The occupation of 3a″ in HBCl⁻ from energy bounds alone

HBCl⁻ lies in the yz plane, with z pointing from B to Cl and H on the +y side. It has B–H = 1.27 Å, B–Cl = 1.96 Å and ∠HBCl = 97°. Ĥ is the Coulomb Hamiltonian of 12 electrons (12 more are frozen) in 9 orbitals: 6a′² 7a′² 8a′² 2a″² 9a′² 10a′² of Hartree–Fock (RHF) in aug-cc-pVDZ, and the 3 virtual combinations closest to the STO-3G space. Its rounded integrals define a finite-basis problem, not the continuum one. Energies are in mEh, with totals counted from E(RHF) = −484.723 Eh. The Fock levels are 6a′ −862 (92% on Cl), 7a′ −432 (42% on B), 8a′ −284 (68% on Cl), 2a″ −254 (96% on Cl), 9a′ −234 (75% on Cl), 10a′ −64 (83% on B), 3a″ 421 (96% on B), 11a′ 577 (77% on B) and 12a′ 814 (58% on B). Percentages are uncertified weights of orbitals on atoms and, below, of vectors in excitations i → a of the RHF determinant (only the largest are listed).

ψ is the lowest of 1316 ¹A′ states (in Cs), and A is the occupation of 3a″, the number of electrons in that orbital. Operators are projected on these states. Enclose ⟨A⟩ in ψ from the concavity of the lowest energy of Ĥ + λA, using a sharp floor under the second level and these trial states, found anew at each λ in fixed orbitals: configuration interaction truncated by excitation rank. Bounds are rounded outwards. Widths are taken from the printed bounds; other table entries, intermediate steps and diagnostics use unrounded values.

As exceptions, the worked example's bounds on ⟨A⟩, its δ, each λ* and ratios quoted in the text come from the printed numbers. The Ritz bound U is rounded up, and Temple's L down.

The RHF value is 0. A's spectrum lies between A₋ = 0 and A₊ = 2. With ψ as a trial state, the lowest ¹A′ level of Ĥ + λA obeys E₀(λ) ≤ E₀(0) + λ⟨A⟩. So ⟨A⟩ is enclosed by a Ritz bound U ≥ E₀(0) and Temple's L = E − σ²/(β − E) ≤ E₀(±λ), where E and σ are a trial state's mean energy and spread. β is the second level (at λ = 0, 87% 10a′ → 11a′) rounded down, and is proved by an untimed Cholesky factorization after lifting the lowest state. λ is in mEh.

CISDT (396 functions) has U = −37.77. At λ = 500, L = −30.970 − 30.887²/(297 + 30.970) ≈ −33.88, so ⟨A⟩ ≥ (−33.88 + 37.77)/500 ≈ 0.00. At λ = −50, L = −39.813 − 43.551²/(243 + 39.813) ≈ −46.52, so ⟨A⟩ ≤ (−37.77 + 46.52)/50 ≈ 0.18.
λ | E | σ | β | L | ⟨A⟩
−200 | −73.04 | 112 | −21 | −314.38 | ≤ 1.39
−100 | −43.00 | 49.7 | 148 | −55.95 | ≤ 0.19
−50 | −39.81 | 43.6 | 243 | −46.52 | ≤ 0.18
−20 | −38.50 | 41.3 | 283 | −43.80 | ≤ 0.31
−10 | −38.12 | 40.6 | 286 | −43.22 | ≤ 0.55
0 | −37.77 | 40.1 | 288 | −42.70 | –
100 | −35.20 | 36.2 | 293 | −39.19 | ≥ −0.02
200 | −33.59 | 34.0 | 295 | −37.11 | ≥ 0.00
500 | −30.97 | 30.9 | 297 | −33.88 | ≥ 0.00
1000 | −29.04 | 28.9 | 299 | −31.60 | ≥ 0.00
2000 | −27.48 | 27.6 | 300 | −29.81 | ≥ 0.00

Summed over excited states, the uncertified curvature −E₀″(0) is χ = 2×0.146²/392 (68% 10a′² → 3a″²) + 2×0.0840²/529 (35% 9a′ 10a′ → 3a″²) + 2×0.0803²/697 (59% 2a″ 10a′ → 3a″ 11a′) + 2×0.119²/718 (50% 7a′ 10a′ → 3a″²) + … ≈ 0.000252. If the uncertainty δ = U − L(0) = 4.93 and χ stayed constant, ±λ would give a width of 2δ/λ + χλ, which is least, 0.10, at λ* = √(9.86/0.000252) ≈ 200. At the two best λ, though, E − L is 2.9 and 6.7. Of the actual 0.18, rounding aside, about 73% comes from the errors of L, 18% from curvature and the rest from the error of U. Upper bounds E cannot replace L: doing so at λ = ±10 would claim [0.0328, 0.0351], and miss the true 0.0366.

For each trial space, trying round λ in a range set by λ*, the excitation gap and A's spread, and with the width in units of 0.0366, the distance from RHF's 0 to the uncertified true 0.0366:
trial | dimension | ms each | δ | λ* | best λ tried | lower | upper | width
RHF | 1 | <0.1 | 160 | 1100 | 2000, −100 | A₋ | A₊ | 55
CISD | 106 | 0.7 | 9.0 | 270 | 1000, −100 | 0.00 | 0.27 | 7.4
CISDT | 396 | 7 | 4.9 | 200 | 500, −50 | 0.00 | 0.18 | 4.9
CISDTQ | 891 | 66 | 0.16 | 36 | 50, −20 | 0.028 | 0.048 | 0.55
CISDTQ5 | 1216 | 160 | 0.022 | 13 | ±10 | 0.0333 | 0.0403 | 0.19

From CISDT to CISDTQ5, δ shrinks 220-fold and the width 26-fold. The largest changes of occupation from RHF are 7a′ −0.020, 10a′ −0.032, 3a″ +0.037, 11a′ +0.019 and 12a′ +0.020 (uncertified).

Varying B–Cl, with new orbitals but λ kept near its best value above, CISDTQ5 gives:
B–Cl | RHF value | β − U | δ | λ | lower | upper
1.70 Å | 0 | 395 | 0.015 | ±10 | 0.0284 | 0.0335
1.96 Å | 0 | 326 | 0.022 | ±10 | 0.0333 | 0.0403
2.30 Å | 0 | 239 | 0.020 | ±10 | 0.0388 | 0.0461
2.60 Å | 0 | 201 | 0.010 | ±10 | 0.0425 | 0.0480
3.10 Å | 0 | 178 | 0.0016 | ±5 | 0.0456 | 0.0481